A lower bound on the ⁵S° energy of Ga²⁵⁺, starting from three moments of the distance between electrons

In Ga²⁵⁺, N = 6 electrons move around a fixed nucleus of charge Z = 31. In atomic units their nonrelativistic Hamiltonian is H = Σ h_i + Σ 1/r_ij, with h = −½∇² − Z/r and the second sum over the 15 pairs. We bound E, the lowest energy with total spin S = 2, orbital angular momentum L = 0 and odd parity, in the continuum and not just in a basis set. H conserves those and the z components of S and L, so we fix them all. States and levels of H always mean those of this sector. Working is shown rounded, but the final bounds have been verified in interval arithmetic from the exact integrals. Bounds on E are rounded outwards, and the windows between them come from the printed numbers. Some other working uses unrounded values, so its last digits may not match, and a number printed as zero may only be small.

Shells and pairs
The levels of h are −Z²/2n², which is −480.5 for the K shell (1s) and −120.125 for the L shell (2s and 2p). Call everything orthogonal to them external, or X. There h ≥ −Z²/18 = −53.4. The lowest occupation of the shells is K²L⁴, with a one-electron energy of −(3/2)Z² = −1441.5. Its only ⁵S° term comes from the configuration 1s² 2s 2p³.

The mean of any function of r₁₂ in a pair state is a combination of the direct and exchange radial integrals F^k and G^k of its k-th Legendre component. For Z = 1 these are:
integral | r₁₂ | 1/r₁₂ | 1/r₁₂²
F⁰(1s,1s) | 35/16 | 5/8 | 2/3
F⁰(1s,2s) | 1007/162 | 17/81 | 0.09007
G⁰(1s,2s) | −896/19683 | 16/729 | 512/10935
F⁰(1s,2p) | 2549/486 | 59/243 | 0.08833
G¹(1s,2p) | −896/2187 | 112/2187 | 256/3645
F⁰(2s,2s) | 2167/256 | 77/512 | 4/105
F⁰(2s,2p) | 2001/256 | 83/512 | 17/420
G¹(2s,2p) | −837/256 | 45/512 | 3/56
F⁰(2p,2p) | 1815/256 | 93/512 | 11/210
F²(2p,2p) | −165/256 | 45/512 | 2/21

They scale as 1/Z, Z and Z². Here are the pair states at Z = 31, with the mean number of pairs that the ⁵S° term has in each.
pair | number | integrals | ⟨r₁₂⟩ | ⟨1/r₁₂⟩ | ⟨1/r₁₂²⟩
1s² ¹S | 1 | F⁰ | 0.07056 | 19.38 | 640.7
1s2s ¹S | 1/2 | F⁰ + G⁰ | 0.1990 | 7.187 | 131.6
1s2s ³S | 3/2 | F⁰ − G⁰ | 0.2020 | 5.826 | 41.56
1s2p ¹P° | 3/2 | F⁰ + (1/3)G¹ | 0.1648 | 8.056 | 107.4
1s2p ³P° | 9/2 | F⁰ − (1/3)G¹ | 0.1736 | 6.998 | 62.39
2s² ¹S | 0 | F⁰ | 0.2731 | 4.662 | 36.61
2s2p ¹P° | 0 | F⁰ + (1/3)G¹ | 0.2170 | 5.934 | 56.06
2s2p ³P° | 3 | F⁰ − (1/3)G¹ | 0.2873 | 4.117 | 21.74
2p² ¹S | 0 | F⁰ + (2/5)F² | 0.2204 | 6.721 | 86.95
2p² ³P | 3 | F⁰ − (1/5)F² | 0.2329 | 5.086 | 32.03
2p² ¹D | 0 | F⁰ + (1/25)F² | 0.2279 | 5.740 | 54.00
The pairs 2s² ¹S and 2p² ¹S have the same symmetry. The element between them, −G¹(2s,2p)/√3, is 0.06089 for r₁₂ and −1.573 for 1/r₁₂.

The upper bound
Summed over the pairs, the repulsion is 19.38 + (1/2)·7.187 + (3/2)·5.826 + (3/2)·8.056 + (9/2)·6.998 + 3·4.117 + 3·5.086 = 102.9, so the hydrogenic state has the energy −1338.6. With Z − q in place of Z in its orbitals, it has −(3/2)(Z² − q²) + 3.319(Z − q). That is least at q = 1.11, and gives E ≤ −1340.4. Hydrogenic orbitals with the separate charges 30.6 for 1s, 29.5 for 2s and 28.4 for 2p, made orthogonal in order of n, give E ≤ −1341.7.

A first lower bound
Bazley's inequality says that 1/r₁₂ ≥ Π(Π r₁₂ Π)⁻¹Π for any projector Π on pair states. For each pair we may choose Π according to where the other electrons are, since that commutes with everything that acts on the pair. Take Π to project on the KK, KL or LL pair states, whichever makes the number of K electrons 2. The resulting Hamiltonian conserves the occupation of the shells. With two K electrons, each pair within the K and L shells keeps a repulsion of 1/⟨r₁₂⟩. The exception is 2s² ¹S with 2p² ¹S, whose 2 × 2 matrix has to be inverted. That gives them 3.903 and 4.835, with −1.078 between them. All other pairs keep nothing.

In K²L⁴ the repulsion kept is 14.17 + (1/2)·5.024 + (3/2)·4.951 + (3/2)·6.069 + (9/2)·5.761 + 3·3.481 + 3·4.294 = 82.5, which gives an energy of −1359.0. In K²L³X, the K and L electrons must have spin 3/2. Of such terms, 1s² 2s 2p² ⁴P keeps the least repulsion, 14.17 + (1/2)·5.024 + (3/2)·4.951 + 6.069 + 3·5.761 + 2·3.481 + 4.294 = 58.7. In the same way, each other occupation that occurs in the sector has a floor under its energy.
occupation | one-electron energy ≥ | lowest term | repulsion kept | floor
K²L³X | −1374.8 | 1s² 2s 2p² ⁴P | 58.7 | −1316.0
K²L²X² | −1308.0 | 1s² 2s 2p ³P° | 39.3 | −1268.8
KL⁵ | −1081.1 | – | 0 | −1081.1
KL⁴X | −1014.4 | – | 0 | −1014.4
KL³X² | −947.7 | – | 0 | −947.7
L⁵X | −654.0 | – | 0 | −654.0
L⁴X² | −587.3 | – | 0 | −587.3
Of the remaining occupations that symmetry doesn't rule out, K²LX³ has the lowest floor, −1217.2.
Every floor is higher, so E ≥ −1359.1.

Spending the spare energy
The other occupations have energy to spare, and we can trade it for more repulsion in the lowest one. Write V = 1/r₁₂, W = Π(Π r₁₂ Π)⁻¹Π and Q = 1 − Π. Bazley's inequality loses Δ = ΠVΠ − W. For any operator Y, expanding (1 − r₁₂Y)†V(1 − r₁₂Y) ≥ 0 gives V ≥ Y + Y† − Y†r₁₂Y. With Y = (1 − τ)W + τVΠ, that is V ≥ ΠVΠ − (1 − τ)²Δ + τ(QVΠ + ΠVQ). The last term takes the pair out of Π, and we remove it by completing a square with any κ > 0:
V ≥ ΠVΠ − (1 − τ)²Δ − τ²σ²/κ − κQ, where σ² = ΠV²Π − (ΠVΠ)².
The best τ is Δκ/(Δκ + σ²), which recovers τΔ. In return, a pair that is outside Π now attracts with strength κ. We use this only where the other electrons' shells are those of K²L⁴ less a pair in Π, with its own κ and τ for KK, KL and LL pairs, and keep Bazley's inequality elsewhere.

For example, 1s2p ³P° has Δ = 6.998 − 1/0.1736 = 1.24 and σ² = 62.39 − 6.998² = 13.4. For small κ a class of pairs recovers about κΔ²/σ². Q can be divided as well. Let a pair with both electrons external pay κ′ in place of κ. If σ′² is the share of σ² that comes from such states, then σ²/κ becomes (σ² − σ′²)/κ + σ′²/κ′. Finding σ′² takes further exact integrals, beyond the three moments. Summed over the pairs:
pairs | Δ | σ² | σ′² | Δ²/σ²
KK | 5.20 | 265 | 184 | 0.10
KL | 10.9 | 175 | 65.1 | 0.68
LL | 4.28 | 32.9 | 15.0 | 0.56

Each other occupation pays for every pair whose removal leaves the same shells as removing a pair from K²L⁴. Its spare energy, the height of its floor above −1359.0, has to cover both that payment and the gain in the bound.
occupation | spare energy | payment
K²L³X | 43.0 | 2κ_KL + 3κ_LL
K²L²X² | 90.3 | κ′_LL
KL⁵ | 277.9 | 5κ_KK + 10κ_KL
KL⁴X | 344.7 | κ_KK + 4κ_KL
KL³X² | 411.4 | κ′_KL
L⁵X | 705.0 | 5κ_KK
L⁴X² | 771.8 | κ′_KK

The occupation with the least to spare for each payment is K²L³X. A unit of its spare energy buys at first 0.68/2 = 0.34 from KL pairs or 0.56/3 = 0.19 from LL pairs, if κ′ = κ. It pays nothing for KK pairs, so only the other occupations limit κ_KK. We optimize the prices in several forms, to two digits, and note which occupation has the least left over.
form | κ_KK | κ_KL | κ_LL | κ′_KK | κ′_KL | κ′_LL | least left over | gain
all equal | 7.3 | 7.3 | 7.3 | 7.3 | 7.3 | 7.3 | K²L³X | 6.2
only KK pairs | 55 | 0 | 0 | 55 | 0 | 0 | KL⁵ | 2.7
only KK and KL pairs | 19 | 17 | 0 | 19 | 17 | 0 | K²L³X | 7.0
only KK and LL pairs | 54 | 0 | 12 | 54 | 0 | 12 | K²L³X | 5.3
κ′ = κ in each class | 31 | 11 | 4.2 | 31 | 11 | 4.2 | K²L³X | 7.9
all free | 33 | 10 | 3.7 | 760 | 400 | 79 | K²L²X² | 10.8

The proof
KK pairs: σ²/κ is 81.2/33 + 184/760 = 2.70, so take τ = 0.66 ≈ 5.20/(5.20 + 2.70). The loss is 0.34²·5.20 + 0.66²·2.70 = 1.78.
KL pairs: σ²/κ is 110/10 + 65.1/400 = 11.2, so take τ = 0.49 ≈ 10.9/(10.9 + 11.2). The loss is 0.51²·10.9 + 0.49²·11.2 = 5.54.
LL pairs: σ²/κ is 17.9/3.7 + 15.0/79 = 5.02, so take τ = 0.46 ≈ 4.28/(4.28 + 5.02). The loss is 0.54²·4.28 + 0.46²·5.02 = 2.31.
So K²L⁴ keeps a repulsion of 102.9 − 9.6 = 93.3, for an energy of −1348.2. After paying, the lowest other floors are −1268.8 − 79 = −1347.8 for K²L²X², −947.7 − 400 = −1347.7 for KL³X² and −587.3 − 760 = −1347.3 for L⁴X².

Result
−1348.3 ≤ E ≤ −1341.7. The window of 6.6 is 6.4% of the hydrogenic state's repulsion, where Bazley's inequality alone left 17.4.